Bounds on the spin states of a ligand-bridged chain of four spin-1/2 ions

The cluster has seven orbitals and 10 electrons, with model parameters in eV:
- ions A, B, C and D: orbital d₁ at ε = 1; U = 4
- ligands L, M and P: orbital p at ε = 0; no interaction
Each atom has Σ εᵢnᵢ + U Σ nᵢ↑nᵢ↓. The hopping −t Σσ (c†ᵢσ cⱼσ + h.c.) has t = 0.8 for A(d₁)–L(p), B(d₁)–L(p), B(d₁)–M(p), C(d₁)–M(p), C(d₁)–P(p) and D(d₁)–P(p).

E(S) is this finite model's lowest energy with total spin S, measured from 4 eV, the rounded minimum without hopping. Which spin is lowest, and how much of the Hilbert space does a proof need?

Bounds are rounded outwards (lower ones down, upper ones up, after a tiny safety margin that can shift even round values). Differences and percentages come from the printed numbers.

Write n(s) for an atom with n electrons and spin s. The atomic multiplets used below are
- A, B, C and D: 0(0) at 0; 1(1/2) at 1; 2(0) at 6
- L, M and P: 0 for any filling

Sort the states of spin S into classes by the multiplet on each atom, merging classes that differ by a symmetry of the bond pattern. If a state's parts have lengths xₖ, then ⟨H⟩ ≥ Σ fₖxₖ² − 2Σ τₖₗxₖxₗ, where fₖ is class k's atomic energy and τₖₗ, for l < k, is the norm of the hopping between two classes. So this comparison matrix's lowest eigenvalue bounds E(S) from below. The matrix has 85 classes for S = 0, 73 classes for S = 1 and 19 classes for S = 2, of which the table lists the main ones.

class | A L B M C P D | f | τ to earlier rows, S = 0 | τ to earlier rows, S = 1 | τ to earlier rows, S = 2 | x² at the bound, S = 0 | true weight
1 | 1(1/2) 2(0) 1(1/2) 2(0) 1(1/2) 2(0) 1(1/2) | 0 | – | – | – | 0.838 | 0.846
2 | 1(1/2) 2(0) 1(1/2) 2(0) 2(0) 2(0) 0(0) | 4 | – | – | no such state | 0.003 | 0.003
3 | 1(1/2) 2(0) 2(0) 2(0) 0(0) 2(0) 1(1/2) | 4 | – | – | no such state | 0.003 | 0.002
4 | 2(0) 2(0) 0(0) 2(0) 1(1/2) 2(0) 1(1/2) | 4 | – | – | no such state | 0.004 | 0.004
5 | 1(1/2) 2(0) 1(1/2) 2(0) 2(0) 1(1/2) 1(1/2) | 5 | 1.13 to 1, 1.13 to 2 | 1.13 to 1, 1.13 to 2 | 1.13 to 1 | 0.046 | 0.046
6 | 1(1/2) 2(0) 2(0) 1(1/2) 1(1/2) 2(0) 1(1/2) | 5 | 1.13 to 1, 1.13 to 3 | 1.13 to 1, 1.13 to 3 | 1.13 to 1 | 0.046 | 0.042
7 | 2(0) 1(1/2) 1(1/2) 2(0) 1(1/2) 2(0) 1(1/2) | 5 | 1.13 to 1, 1.13 to 4 | 1.13 to 1, 1.13 to 4 | 1.13 to 1 | 0.049 | 0.048
8 | 1(1/2) 2(0) 2(0) 0(0) 2(0) 2(0) 1(1/2) | 10 | 1.60 to 6 | 1.60 to 6 | no such state | 0.001 | 0.0005
9 | 1(1/2) 2(0) 2(0) 1(1/2) 2(0) 1(1/2) 1(1/2) | 10 | 0.800 to 5, 0.800 to 6 | 0.800 to 5, 0.800 to 6 | 0.800 to 5, 0.800 to 6 | 0.001 | 0.001
10 | 2(0) 0(0) 2(0) 2(0) 1(1/2) 2(0) 1(1/2) | 10 | 1.13 to 5, 1.13 to 7 | 1.13 to 5, 1.13 to 7 | no such state | 0.002 | 0.002
11 | 2(0) 1(1/2) 1(1/2) 1(1/2) 2(0) 2(0) 1(1/2) | 10 | 0.800 to 6, 0.800 to 7 | 0.800 to 6, 0.800 to 7 | 0.800 to 6, 0.800 to 7 | 0.001 | 0.001
12 | 2(0) 1(1/2) 1(1/2) 2(0) 1(1/2) 1(1/2) 2(0) | 10 | 1.13 to 7 | 1.13 to 7 | 1.13 to 7 | 0.0007 | 0.0007
13 | 2(0) 1(1/2) 1(1/2) 2(0) 2(0) 1(1/2) 1(1/2) | 10 | 0.800 to 5, 0.800 to 7 | 0.800 to 5, 0.800 to 7 | 0.800 to 5, 0.800 to 7 | 0.001 | 0.001
14 | 2(0) 1(1/2) 2(0) 1(1/2) 1(1/2) 2(0) 1(1/2) | 10 | 0.800 to 6, 0.800 to 7 | 0.800 to 6, 0.800 to 7 | 0.800 to 6, 0.800 to 7 | 0.001 | 0.001
the rest | … | … | … | … | … | 0.003 | 0.002

With their entries unrounded, the whole matrices' lowest eigenvalues are at least −0.7996, −0.7986 and −0.7223. Next, keep all states below a cut in f. Alone they give an upper bound. Keeping their coupling to the rest, whose own block is replaced by floors from its comparison matrix, gives a lower bound. For S = 0 the cuts keep 2, 38, 80 and 190 of 196 states. The last row is a verified diagonalization, and the others took 1.2 s in all.

method | E(0) | E(1) | E(2)
classes by charge alone | ≥ −0.800 | ≥ −0.799 | ≥ −0.723
classes by multiplet | ≥ −0.800 | ≥ −0.799 | ≥ −0.723
cut at 1 eV | [−0.800, 0.001] | [−0.799, 0.001] | [−0.723, 0.001]
cut at 6 eV | [−0.800, −0.701] | [−0.795, −0.694] | [−0.723, −0.676]
cut at 10 eV | [−0.795, −0.702] | [−0.776, −0.695] | [−0.723, −0.676]
cut at 16 eV | [−0.784, −0.783] | [−0.767, −0.766] | [−0.723, −0.722]
all states | [−0.7837, −0.7836] | [−0.7661, −0.7660] | [−0.7223, −0.7222]

For S = 0 the multiplet bound misses the last row's upper end by 0.016 eV, or 2.0% of |E(0)|, which measures the gain from hopping. Making the true state's couplings between classes all negative changes nothing, so the slack comes from its parts not attaining the norms and floors. The ground state is a singlet, and the triplet is 17.5 to 17.7 meV higher. Given its upper bound, the rows down to the cut at 10 eV already exclude the other spins shown.

With every hopping scaled, the bound by multiplet and a numerical eigenvector give these brackets.

factor | E(0) | E(1) | E(2) | width/|E(0)|
0.25 | [−0.04814, −0.04806] | [−0.04814, −0.04799] | [−0.04780, −0.04779] | 0.17%
0.5 | [−0.1942, −0.1930] | [−0.1942, −0.1918] | [−0.18885, −0.18884] | 0.62%
1.5 | [−1.861, −1.794] | [−1.849, −1.715] | [−1.52659, −1.52658] | 3.7%
2 | [−3.385, −3.221] | [−3.331, −3.015] | [−2.52750, −2.52749] | 5.1%